Weighted Anderson clusters for the spin-(1, 1, ½) Heisenberg branched chain

Each cell n ∈ ℤ has spins aₙ, bₙ and cₙ of lengths 1, 1 and ½ (ħ = 1), and

H = Σₙ [aₙ·cₙ + cₙ·aₙ₊₁ + 0.5 aₙ·bₙ].

Bound the ground-state energy per cell, e, by sharing each coupling among its copies in a finite cluster, equally and then optimally.

Gaps and percentage ranges come from the printed, rounded bounds, and the ranges are rounded outwards (lower ends down, upper ends up).

If the translates of K add up to H, then e is at least K's lowest level. All bounds are verified and rounded outwards. On the consecutive sites c₁, a₂, b₂, c₂ (written c₁…c₂), equal shares give

K = a₂·c₂ + c₁·a₂ + (1/2) a₂·b₂.

For total spin 1, with c₁ + a₂ and c₁ + a₂ + b₂ of lengths (½, ½), (3/2, ½), (½, 3/2) or (3/2, 3/2), the matrix is [[−16/9, 5√2/18, −4√2/9, √10/9], [5√2/18, −1/18, −1/9, −2√5/9], [−4√2/9, −1/9, −11/9, √5/18], [√10/9, −2√5/9, √5/18, −4/9]]. The sectors of K begin at −1.5 for total spin 0 (2 multiplets), −(2 + √7)/2 ≈ −2.323 for 1 (4), −0.866 for 2 (3) and 1.5 for 3 (1). So e ≥ −2.323.

On a₁…c₂, equal shares give

K = (1/2) (a₁·c₁ + a₂·c₂) + c₁·a₂ + (1/4) (a₁·b₁ + a₂·b₂).

The lowest sectors of K begin at −2.088 for total spin 0 (9 multiplets), −2.2591 for 1 (21), −1.943 for 2 (21) and −1.410 for 3 (13). So e ≥ −2.260.

The lowest multiplet has ⟨a₁·c₁⟩ = −0.51 and ⟨a₂·c₂⟩ = −0.85; ⟨a₁·b₁⟩ = −1.78 and ⟨a₂·b₂⟩ = −1.11. To first order, moving part of a positive coupling to a copy with a higher mean raises the level. Optimizing and rounding gives

K = 0.7 a₁·c₁ + 0.3 a₂·c₂ + c₁·a₂ + 0.1 a₁·b₁ + 0.4 a₂·b₂.

The lowest sectors of K begin at −2.110 for total spin 0, −2.1964 for 1, −1.983 for 2 and −1.615 for 3. So e ≥ −2.197. This cluster's −2.194 in the table below uses the shares before rounding.

Matrix-product states of bond dimension χ give e ≤ −2.017 (χ = 2), −2.085 (χ = 4), −2.090 (χ = 8) and −2.091 (χ = 16 to 48). For 9 of the 18 clusters tried, picked by their results, the table has the lower bound with equal shares, that level's total spin, and the bound with optimized shares. A gap is the distance to −2.091 as a fraction of |e| ≈ 2.091.

cluster | spins | states | equal shares | total spin | gap | optimized | gap | time
c₁…c₂ | 4 | 36 | −2.323 | 1 | 11% | −2.323 | 11% | 0.01 s
c₁…a₃ | 5 | 108 | −2.25 | 0 | 7.6% | −2.25 | 7.6% | 0.02 s
a₁…c₂ | 6 | 324 | −2.260 | 1 | 8.1% | −2.194 | 4.9% | 0.04 s
c₁…c₃ | 7 | 648 | −2.215 | 3/2 | 5.9% | −2.148 | 2.7% | 0.05 s
a₁…a₃ | 7 | 972 | −2.240 | 0 | 7.1% | −2.187 | 4.6% | 0.1 s
b₁…b₃ | 7 | 972 | −2.260 | degenerate | 8.1% | −2.194 | 4.9% | 0.07 s
c₁…a₄ | 8 | 1944 | −2.184 | ½ | 4.4% | −2.147 | 2.7% | 0.2 s
a₁…c₃ | 9 | 5832 | −2.192 | 3/2 | 4.8% | −2.137 | 2.2% | 0.3 s
c₁…c₄ | 10 | 11664 | −2.174 | 2 | 4.0% | −2.121 | 1.4% | 0.8 s

So −2.121 ≤ e ≤ −2.091. The lower bound comes from the row c₁…c₄, whose shares are listed below. Optimized, c₁…c₃ already beats the −2.174 of ten spins with equal shares. The cluster b₁…b₃, which cuts a₁·c₁, a₁·b₁ on the left and a₃·c₃ on the right, leaves an optimized gap of 0.103, which is 1.8 times the 0.057 of c₁…c₃, which cuts a₁·c₁ on the left and c₃·a₄ on the right. On c₁…a₄ optimizing gains 0.037. With the rest kept equal, reweighting aₙ·cₙ and cₙ·aₙ₊₁ alone recovers 99.9% of the unrounded gain; aₙ·bₙ alone, 17% (separate gains need not add up).

On c₁…c₄, the rounded shares below, listed from left to right, prove e ≥ −2.121. At the optimum, some state of the lowest level gives all copies of a term one mean. The means are uncertified.

term | copies' means at equal shares | new shares | common mean at the optimum | trial state
aₙ·cₙ | −0.65, −0.69, −0.90 | 0.39, 0.49, 0.12 | −0.696 | −0.680
cₙ·aₙ₊₁ | −0.90, −0.69, −0.65 | 0.12, 0.49, 0.39 | −0.696 | −0.680
aₙ·bₙ | −1.33, −1.43, −1.33 | 0.13, 0.24, 0.13 | −1.456 | −1.463

The classical energy is −1.5, so fluctuations deepen it by 39.4 to 41.4%. Linear spin-wave theory gives −2.0583, above [−2.121, −2.091].

With coupling J on aₙ·bₙ, the cluster a₁…c₂ has these rounded best shares. The upper bounds use χ ≤ 16.

J | equal-share bound | shares of aₙ·cₙ | aₙ·bₙ | e ≥ | e ≤
0.25 | −1.917 | 0.8, 0.2 | 0.1, 0.15 | −1.833 | −1.742
0.75 | −2.637 | 0.5, 0.5 | 0.2, 0.55 | −2.576 | −2.469
1 | −3.037 | 0.5, 0.5 | 0.25, 0.75 | −2.968 | −2.868
1.5 | −3.880 | 0.25, 0.75 | 0.25, 1.25 | −3.789 | −3.710